Two qubits with antisymmetric exchange, and two modes with transverse coupling

With Pauli matrices X, Y, Z and untruncated oscillators a and b, in units of a's quantum,
H = 0.5(Z₁ + Z₂) + X₁Z₂ − Z₁X₂ + a†a + b†b + 0.5(X₁ − X₂)(a + a†) + 0.3(X₁ + X₂)(b + b†).
Bound the ground energy E from below, by sums of squares and by constraints on the ground state's moments.

Bounds are rounded outwards (lower ones down, upper ones up). Gaps and percentages come from the printed numbers, unless stated otherwise.

H is real. A Ritz state with up to 10 quanta gives E ≤ −2.59043406, which is S ≈ 0.354 below the uncoupled level at −2.236. Dropping the squares A†A with A = 0.5(X₁ − X₂) + a and A†A with A = 0.3(X₁ + X₂) + b leaves −0.68 + 0.5(Z₁ + Z₂) + 0.32X₁X₂ + X₁Z₂ − Z₁X₂, so E ≥ −2.9389, a gap of 0.98 S.

Any other squares A†A may be dropped too, if what remains acts on the qubits alone. Letting A combine a, a†, b, b† and qubit operators of the same symmetry gives −2.6001, closing 97% of that gap. Further terms in A, the best pair first, with the runners-up in brackets:
X₁a and X₁a†: −2.5972, 98% closed (in their place, the pair with X₂a would reach about −2.5972 and that with X₁Z₂a −2.5974).
X₁X₂b and X₁X₂b†: −2.5942, 99% closed (in their place, the pair with X₂a would reach about −2.5943 and that with Z₁a −2.5948).
iY₂a and iY₂a†: −2.5927, 99% closed (in their place, the pair with Z₂b would reach about −2.5927 and that with X₁X₂a −2.5927).

Pruned and rounded, such a certificate is H = R + Σ Qᵢⱼvᵢ†vⱼ, with Q positive semidefinite and given by its lower triangle:
v = (X₁, X₂, X₁X₂, iX₁Y₂, X₁Z₂, iY₁X₂, Z₁X₂, a, a†, b, b†),
Q = [0.697; −0.025, 0.697; −0.049, 0.049, 0.024; −0.012, −0.5, −0.063, 0.429; 0.173, −0.004, −0.04, 0.049, 0.111; 0.5, 0.012, −0.063, 0.014, 0.176, 0.429; −0.004, 0.173, 0.04, −0.176, −0.035, −0.049, 0.111; 0.4, −0.4, 0.033, 0.104, −0.06, 0.104, 0.06, 0.946; 0.1, −0.1, −0.033, 0.104, 0.06, 0.104, −0.06, 0, 0.054; 0.199, 0.199, 0, −0.084, −0.028, 0.084, −0.028, 0, 0, 0.962; 0.101, 0.101, 0, −0.084, 0.028, 0.084, 0.028, 0, 0, 0, 0.038].
Expanding reproduces H's terms with oscillators, for example:
X₁a: 0.4 + 0.1 = 0.5
X₂a: −0.4 − 0.1 = −0.5
X₁b: 0.199 + 0.101 = 0.3
X₂b: 0.199 + 0.101 = 0.3
a†a: 0.946 + 0.054 = 1
b†b: 0.962 + 0.038 = 1
X₁X₂a: 0.033 − 0.033 = 0
iX₁Y₂a: −0.104 + 0.104 = 0
X₁Z₂a: −0.06 + 0.06 = 0
iY₁X₂a: −0.104 + 0.104 = 0
What remains is R = −2.59 + 0.028(Z₁ + Z₂) + 0.05X₁X₂ + 0.07Y₁Y₂ − 0.028Z₁Z₂, whose lowest eigenvalue gives E ≥ −2.682. This short version closes 74% of the first gap.

Allowing every A that is linear in the oscillators is the same as minimizing ⟨H⟩ over moments of degree 2 with all ⟨A†A⟩ ≥ 0, and gives −2.59055. An eigenstate also has ⟨[H, O]⟩ = 0, which that optimum violates. Of the most violated cases, these four gain most, with shares from unrounded bounds:
[H, X₁X₂b²] = −0.6(X₁b + X₂b) − 2i(Y₁b² − Y₂b²) − 2X₁X₂b² + i(X₁Y₂b² + Y₁X₂b²) has the mean −0.0059. Imposed alone, it closes 2.4% of what is left.
[H, X₁ab] = −0.3a − 0.5b − 0.3X₁X₂a + 0.5X₁X₂b − 2X₁ab + iY₁ab − 2iY₁X₂ab has the mean 0.0017. Imposed alone, it closes under 1% of what is left.
[H, X₂ab] = −0.3a + 0.5b − 0.3X₁X₂a − 0.5X₁X₂b − 2X₂ab + iY₂ab + 2iX₁Y₂ab has the mean 0.0017. Imposed alone, it closes under 1% of what is left.
[H, X₁b²] = −0.6b − 0.6X₁X₂b − 2X₁b² + iY₁b² − 2iY₁X₂b² has the mean 0.0015. Imposed alone, it closes under 1% of what is left.
A ground state has ⟨O†[H, O]⟩ ≥ 0 as well, since O cannot lower its energy. The cases that limit the fourth moments are
O = a²: ⟨X₁a†²a − X₂a†²a + 2a†²a²⟩ ≤ 0.
O = ab: ⟨0.3(X₁a†b†a + X₂a†b†a) + 0.5(X₁a†b†b − X₂a†b†b) + 2a†b†ab⟩ ≤ 0.
O = b²: ⟨0.6(X₁b†²b + X₂b†²b) + 2b†²b²⟩ ≤ 0.

In the table O runs over the products whose commutator fits the degree, and ⟨Oᵢ†[H, Oⱼ]⟩ is a positive matrix.
constraints | moments | lower bound | gap/S | time
degree 2: squares | 125 | −2.59055 | 3.3e-4 | 30 ms
and [H, O] | 125 | −2.590484 | 1.4e-4 | 30 ms
and O†[H, O] | 125 | −2.590483 | 1.4e-4 | 0.1 s
degree 4: squares alone | 571 | −2.59055 | 3.3e-4 | 0.7 s
and O†[H, O] for O = a², ab, b² | 571 | −2.5904421 | 2.3e-5 | 0.6 s
and [H, O] | 571 | −2.5904380 | 1.1e-5 | 1 s
and O†[H, O] | 571 | −2.59043408* | 5.6e-8 | 4 s
*Proved, but the solver was too inaccurate to tell whether these constraints give more.
Squares of degree 4 alone gain nothing, as their quartic terms cannot cancel. The solver's residuals are bounded with the ground state's ‖aᵏψ‖ ≤ 1 and ‖bᵏψ‖ ≤ 0.6ᵏ, which follow from taking those powers for O. Maximizing ⟨H⟩ under the last row's constraints gives E ≤ −2.5904340 with no trial state.

With ⟨H⟩ held below the Ritz bound, the sixth row encloses these moments of the equal mixture of ground states:
moment | first row's optimum (uncertified) | proved
⟨Z₁⟩ | −0.525 | [−0.5256, −0.5255]
⟨Z₂⟩ | −0.525 | [−0.5256, −0.5255]
⟨X₁Z₂⟩ | −0.782 | [−0.7819, −0.7818]
⟨Z₁X₂⟩ | 0.782 | [0.7818, 0.7819]
⟨X₁a⟩ | −0.377 | [−0.3772, −0.3771]
⟨X₂a⟩ | 0.377 | [0.3771, 0.3772]
⟨X₁b⟩ | −0.071 | [−0.0711, −0.0710]
⟨X₂b⟩ | −0.071 | [−0.0711, −0.0710]
⟨a²⟩ | 0.377 | [0.3771, 0.3772]